Three quarks of masses 1, 3 and 15 with a Coulomb strength of 1/4

In the 3D continuum (ħ = 1), with no exchange symmetry imposed, H = p₁²/2 + p₂²/6 + p₃²/30 + Σ (rᵢⱼ − 1/(4rᵢⱼ)). Bound the lowest energy E at zero total momentum.

Final and intermediate bounds are rounded outwards (lower ones down, upper ones up), with their coefficients rounded in the safe direction. Gaps come from the printed numbers.

1. Sharing the kinetic energy. Each of these momenta is conjugate to its pair's separation, and is squared using p₁ + p₂ + p₃ = 0:
k₁₂ = 0.7p₁ − 0.3p₂, k₁₂² = 0.7p₁² + 0.3p₂² − 0.21p₃²
k₁₃ = 0.8p₁ − p₃/5, k₁₃² = 0.8p₁² − 0.16p₂² + p₃²/5
k₂₃ = 2p₂/3 − p₃/3, k₂₃² = −2p₁²/9 + 2p₂²/3 + p₃²/3
The kinetic energy is at least 0.391k₁₂² + 0.324k₁₃² + 0.151k₂₃², term by term:
p₁²: 0.7·0.391 + 0.8·0.324 − (2/9)·0.151 ≤ 1/2
p₂²: 0.3·0.391 − 0.16·0.324 + (2/3)·0.151 ≤ 1/6
p₃²: −0.21·0.391 + 0.2·0.324 + (1/3)·0.151 ≤ 1/30

2. The pairs. H is at least the sum of three pair Hamiltonians, each its ak² plus its potential. If φu > 0 and Q = r(h − ε)(φu)/φ ≥ 0, then h ≥ ε, by Barta's inequality. The polynomial u is the series solution of Q = 0, cut off and rounded down.
As 0.391 ≥ 1/2.56, pair 12 is at least h/2.56, with h = −∇² − 0.64/r + 2.56r.
ε = 3.51, φ = exp(−2.8r): Q = −ru″ − (2 − 5.6r)u′ + (4.96 − 11.35r + 2.56r²)u.
Then u = 1 + 2.48r + 2.473r² + 1.197r³ gives Q ≥ 0.0008r + 0.01168r² + 4.3269r³ − 7.2551r⁴ + 3.0643r⁵ ≥ 0, as 7.2551² ≤ 4·4.3269·3.0643.
As 0.324 ≥ 1/3.09, pair 13 is at least h/3.09, with h = −∇² − 0.7725/r + 3.09r.
ε = 3.86, φ = exp(−3r): Q = −ru″ − (2 − 6r)u′ + (5.2275 − 12.86r + 3.09r²)u.
Then u = 1 + 2.613r + 2.746r² + 1.399r³ gives Q ≥ 0.0015 + 0.0014575r + 0.005535r² + 5.2558r³ − 9.506r⁴ + 4.3229r⁵ ≥ 0, as 9.506² ≤ 4·5.2558·4.3229.
As 0.151 ≥ 1/6.63, pair 23 is at least h/6.63, with h = −∇² − 1.6575/r + 6.63r.
ε = 5.19, φ = exp(−4r): Q = −ru″ − (2 − 8r)u′ + (6.3425 − 21.19r + 6.63r²)u.
Then u = 1 + 3.17r + 4.04r² + 2.47r³ gives Q ≥ 0.0025 + 0.03572r + 0.0814r² + 10.35r³ − 25.56r⁴ + 16.37r⁵ ≥ 0, as 25.56² ≤ 4·10.35·16.37.
So E ≥ 3.51/2.56 + 3.86/3.09 + 5.19/6.63 ≥ 3.403.

3. A Gaussian. Take ψ = exp(−(r₁₂² + 2r₁₃² + 5r₂₃²)/2), and read its coefficients as conductances, with Laplacian
L = [3, −1, −2; −1, 6, −5; −2, −5, 7].
With node 3 grounded, its inverse is [6, 1; 1, 3]/17.
The resistances Rᵢⱼ are 7 (12), 6 (13) and 3 (23), over 17. Each component of rᵢⱼ has the variance Rᵢⱼ/2, so ⟨r⟩ = 2√(R/π) and ⟨1/r⟩ = 2/√(πR), while ⟨pᵢ²⟩ = 3Lᵢᵢ/2. The kinetic energy is (3/4)(3 + 6/3 + 7/15) = 4.1, Σ⟨1/r⟩ = 2√(17/π)·(1/√7 + 1/√6 + 1/√3) ≥ 6.3438, and Σ⟨r⟩ = 2(√7 + √6 + √3)/√(17π) ≤ 1.8685.

4. The upper bound. Stretching that state by t gives ⟨H⟩ ≤ 4.1/t² + 1.8685t − 1.5859/t. At t = 1.47, E ≤ 3.566.

Result: 3.403 ≤ E ≤ 3.566. The gap is 8.6% of the trial state's kinetic energy, 4.1/1.47² ≈ 1.90. Exact pair levels, which guided each ε, would give 3.499, and a basis of Gaussians gives 3.521 (both uncertified).

Second case. With no exchange symmetry imposed, H = p₁²/2 + p₂²/6 + p₃²/30 + Σ (rᵢⱼ − 0.4/rᵢⱼ).

1. Sharing the kinetic energy.
k₁₂ = 0.7p₁ − 0.3p₂, k₁₂² = 0.7p₁² + 0.3p₂² − 0.21p₃²
k₁₃ = 5p₁/6 − p₃/6, k₁₃² = 5p₁²/6 − 5p₂²/36 + p₃²/6
k₂₃ = 2p₂/3 − p₃/3, k₂₃² = −2p₁²/9 + 2p₂²/3 + p₃²/3
The kinetic energy is at least 0.36k₁₂² + 0.337k₁₃² + 0.158k₂₃², term by term:
p₁²: 0.7·0.36 + (5/6)·0.337 − (2/9)·0.158 ≤ 1/2
p₂²: 0.3·0.36 − (5/36)·0.337 + (2/3)·0.158 ≤ 1/6
p₃²: −0.21·0.36 + (1/6)·0.337 + (1/3)·0.158 ≤ 1/30

2. The pairs.
As 0.36 ≥ 1/2.78, pair 12 is at least h/2.78, with h = −∇² − 1.112/r + 2.78r.
ε = 3.09, φ = exp(−3r): Q = −ru″ − (2 − 6r)u′ + (4.888 − 12.09r + 2.78r²)u.
Then u = 1 + 2.44r + 2.41r² + 1.16r³ gives Q ≥ 0.008 + 0.01672r + 0.06048r² + 4.196r³ − 7.325r⁴ + 3.224r⁵ ≥ 0, as 7.325² ≤ 4·4.196·3.224.
As 0.337 ≥ 1/2.97, pair 13 is at least h/2.97, with h = −∇² − 1.188/r + 2.97r.
ε = 3.16, φ = exp(−3r): Q = −ru″ − (2 − 6r)u′ + (4.812 − 12.16r + 2.97r²)u.
Then u = 1 + 2.406r + 2.308r² + 1.042r³ gives Q ≥ 0.005672r + 0.011136r² + 2.8506r³ − 5.8160r⁴ + 3.0947r⁵ ≥ 0, as 5.8160² ≤ 4·2.8506·3.0947.
As 0.158 ≥ 1/6.33, pair 23 is at least h/6.33, with h = −∇² − 2.532/r + 6.33r.
ε = 3.16, φ = exp(−3.6r): Q = −ru″ − (2 − 7.2r)u′ + (4.668 − 16.12r + 6.33r²)u.
Then u = 1 + 2.334r + 1.929r² gives Q ≥ 0.005912r + 5.4880r² − 16.322r³ + 12.210r⁴ ≥ 0, as 16.322² ≤ 4·5.4880·12.210.
So E ≥ 3.09/2.78 + 3.16/2.97 + 3.16/6.33 ≥ 2.674.

3. A Gaussian. As in the last case.

4. The upper bound. Stretching that state by t gives ⟨H⟩ ≤ 4.1/t² + 1.8685t − 2.5375/t. At t = 1.36, E ≤ 2.893.

Result: 2.674 ≤ E ≤ 2.893. The gap is 9.9% of the trial state's kinetic energy, 4.1/1.36² ≈ 2.22. Exact pair levels would give 2.780, and a basis of Gaussians gives 2.816 (both uncertified).